A donor in a parabolic dot and a magnetic field

The confinement has ω_x = 2, ω_y = 2 and ω_z = 2, and B = 3 lies along z. In effective atomic units and without spin, H = ½(p + A)² + 2x² + 2y² + 2z² − 1/r, with A = (−1.5y, 1.5x, 0). Enclose E, the lowest level with L_z = m = −1 and odd parity under z → −z, in the 3D continuum.

Bounds, including intermediate ones, are rounded outwards (lower ones down, upper ones up), and each ε up to which W ≥ 0 is proved is rounded down. Gaps and percentages come from the printed numbers.

In this sector H = H₀ − 1/r with H₀ = ½p² + 3.125ρ² + 2z² − 1.5, where ρ² = x² + y². Its transverse frequency is 2.5. Its spectrum in the sector starts at E₀ = 2·2.5 + 1.5·2 − 1.5 = 6.5.

Dropping the harmonic terms leaves the Coulomb level n = 3, so E ≥ −1/18 − 1.5. By the diamagnetic inequality in the half-space z > 0, 0.09(p + A)² − 1/r ≥ −0.125/0.18. The rest of H is at least 5.8651, so E ≥ 5.1706. The tangent 3.125ρ² ≥ 2.4968 − 0.49875/ρ² turns |m| = 1 into 0.05 and n into 2.05, so dropping the well in z, E ≥ 0.8778. Giving 0.055p² to the attraction puts its level n = 3 at −(1/18)/0.11. Then H₀ − 0.055p² starts at 8·√0.89 − 1.5 ≥ 6.0471. Together, E ≥ 5.5420. From above, the trial function r² e^(−λr) with nℓ = 3d has ⟨H⟩ = 0.5λ² − (1/3)λ − 1.5 + 37/λ², and λ = 3 gives E ≤ 6.1112.

To prove E ≥ ε, show that H − ε has no negative eigenvalue. For a share t of the kinetic energy, write H − ε = [t(p² + λ²)/2 − 1/r] + W. The bracket is diagonal in the Sturmians, which are Coulomb functions with the common exponent λ and ⟨1/r⟩ = 1. Its entries are tλn − 1, with n = radial nodes + ℓ + 1, so only the first few are negative. If W ≥ 0, then W ≥ WP(PWP)⁻¹PW for any projector P (Aronszajn), and with P on a few Sturmians that leaves a finite matrix. For one function φ, with w = ⟨s, Wφ⟩ on each Sturmian s, the determinant changes sign, so that one negative eigenvalue is lifted, if ⟨φ, Wφ⟩ + Σw²/(tλn − 1) < 0. Sturmians left out of a table have w = 0.

Take t = 0.0772, λ = 4 and ε = 5.567. Then H₀ − 0.0386p² starts at 8·√0.9228 − 1.5 ≥ 6.1849. That is at least ε + tλ²/2 = 6.1846, so W ≥ 0. For the single Sturmian φ with nℓ = 3d,
  Wφ = [11.0736/r − 15.067 + 3.125ρ² + 2z²]φ.
The table has each operator's element between s and φ at λ = 1. By scaling, w is their sum with the weights −15.067/4 ≈ −3.7668, 3.125/4³ ≈ 0.048828 and 2/4³ = 0.03125, plus 11.0736 for s = φ.
s (nℓ) | overlap | ρ² | z² | w | tλn − 1 | w²/(tλn − 1)
3d | 3 | 24 | 18 | 1.508 | −0.0736 | −30.90
4d | −√6/2 | −12√6 | −9√6 | 2.489 | 0.2352 | 26.34
5d | 0 | 24√21/7 | 18√21/7 | 1.135 | 0.544 | 2.368
5g | 0 | −30√14/7 | 30√14/7 | −0.2819 | 0.544 | 0.1461
6d | 0 | −6√14/7 | −9√14/14 | −0.2318 | 0.8528 | 0.06301
6g | 0 | 6√35/7 | −6√35/7 | 0.08914 | 0.8528 | 0.0093
The last column and ⟨φ, Wφ⟩ = 1.508 add up to −0.47 < 0. That lifts the bracket's only negative entry, so E ≥ 5.567.

Now P takes all Sturmians with n ≤ N. The upper bound is Rayleigh–Ritz's in the same shells, with its own λ, and both are checked in interval arithmetic.
N | functions | λ | t | lower | upper | gap/binding | seconds, given λ
3 | 1 | 3.5 | 0.09061 | 5.573 | 6.12 | 0.59 | 0.01
4 | 2 | 4.5 | 0.06516 | 5.575 | 5.75 | 0.19 | 0.01
5 | 4 | 5.5 | 0.04817 | 5.5763 | 5.637 | 0.066 | 0.01
7 | 9 | 4 | 0.07628 | 5.57858 | 5.5873 | 0.0095 | 0.01
9 | 16 | 4 | 0.07628 | 5.578588 | 5.57892 | 3.6e-4 | 0.02
12 | 30 | 4 | 0.07627 | 5.578599 | 5.5786670 | 7.4e-5 | 0.02
16 | 56 | 8 | 0.02557 | 5.57866237 | 5.57866279 | 4.6e-7 | 0.03
The binding energy obeys 0.92133721 ≤ E₀ − E ≤ 0.92133763, and relative gaps use its lower end. The earlier lower bounds fall short of the best upper one by 774% (free atom), 44% (diamagnetic inequality), 510% (tangent), 4.0% (shared kinetic energy) and 1.3% (one-function projection). For a host like InP (mass 0.08, permittivity 12.5) the energy unit is 13.9 meV, so this level lies about 12.8 meV below E₀ at 28.9 T.

Keeping only the lowest angular momenta, at N = 12 and the same λ, with t searched afresh:
max ℓ | its weight in ψ at N = 16 (uncertified) | lower | upper
2 | 0.9914 | 5.5783 | 5.619
4 | 0.0085 | 5.578588 | 5.57912
6 | 4.9e-5 | 5.578597 | 5.5786702
8 | 2.3e-7 | 5.578599 | 5.5786670

At N = 12 and λ = 4, a small t leaves more Sturmians with tλn < 1, and a large t makes W ≥ 0 fail sooner:
t | 1/(tλ) | W ≥ 0 is proved up to ε = | lower
0.008 | 31.3 | 6.4039 | none found
0.02 | 12.5 | 6.2595 | −2.8
0.04 | 6.25 | 6.0183 | 5.5773
0.07627 | 3.28 | 5.5787 | 5.578599
0.15 | 1.67 | 4.6756 | 4.675

The best Ritz function's moments (uncertified), with the first trial's in brackets, are ⟨1/r⟩ ≈ 0.938 (1.00), ⟨ρ²⟩ ≈ 0.761 (0.889) and ⟨z²⟩ ≈ 0.698 (0.667).

Other levels, bounded the same way:
sector | level | lower | upper | level − E ≥ | ≤
m = 0, even in z | 1 | 1.60236 | 1.60237 | −3.97631 | −3.97629
m = 0, odd in z | 1 | 4.35109 | 4.35114 | −1.22758 | −1.22752
m = −1, even in z | 1 | 3.30008 | 3.30009 | −2.27859 | −2.27857

Varying a factor on the confining frequencies:
factor | E₀ | binding at least | at most
0.3 | 2.631 | 0.61765 | 0.61766
0.7 | 4.704 | 0.80634 | 0.80639
1 | 6.5 | 0.92133 | 0.92134
1.4 | 9.053 | 1.05905 | 1.05911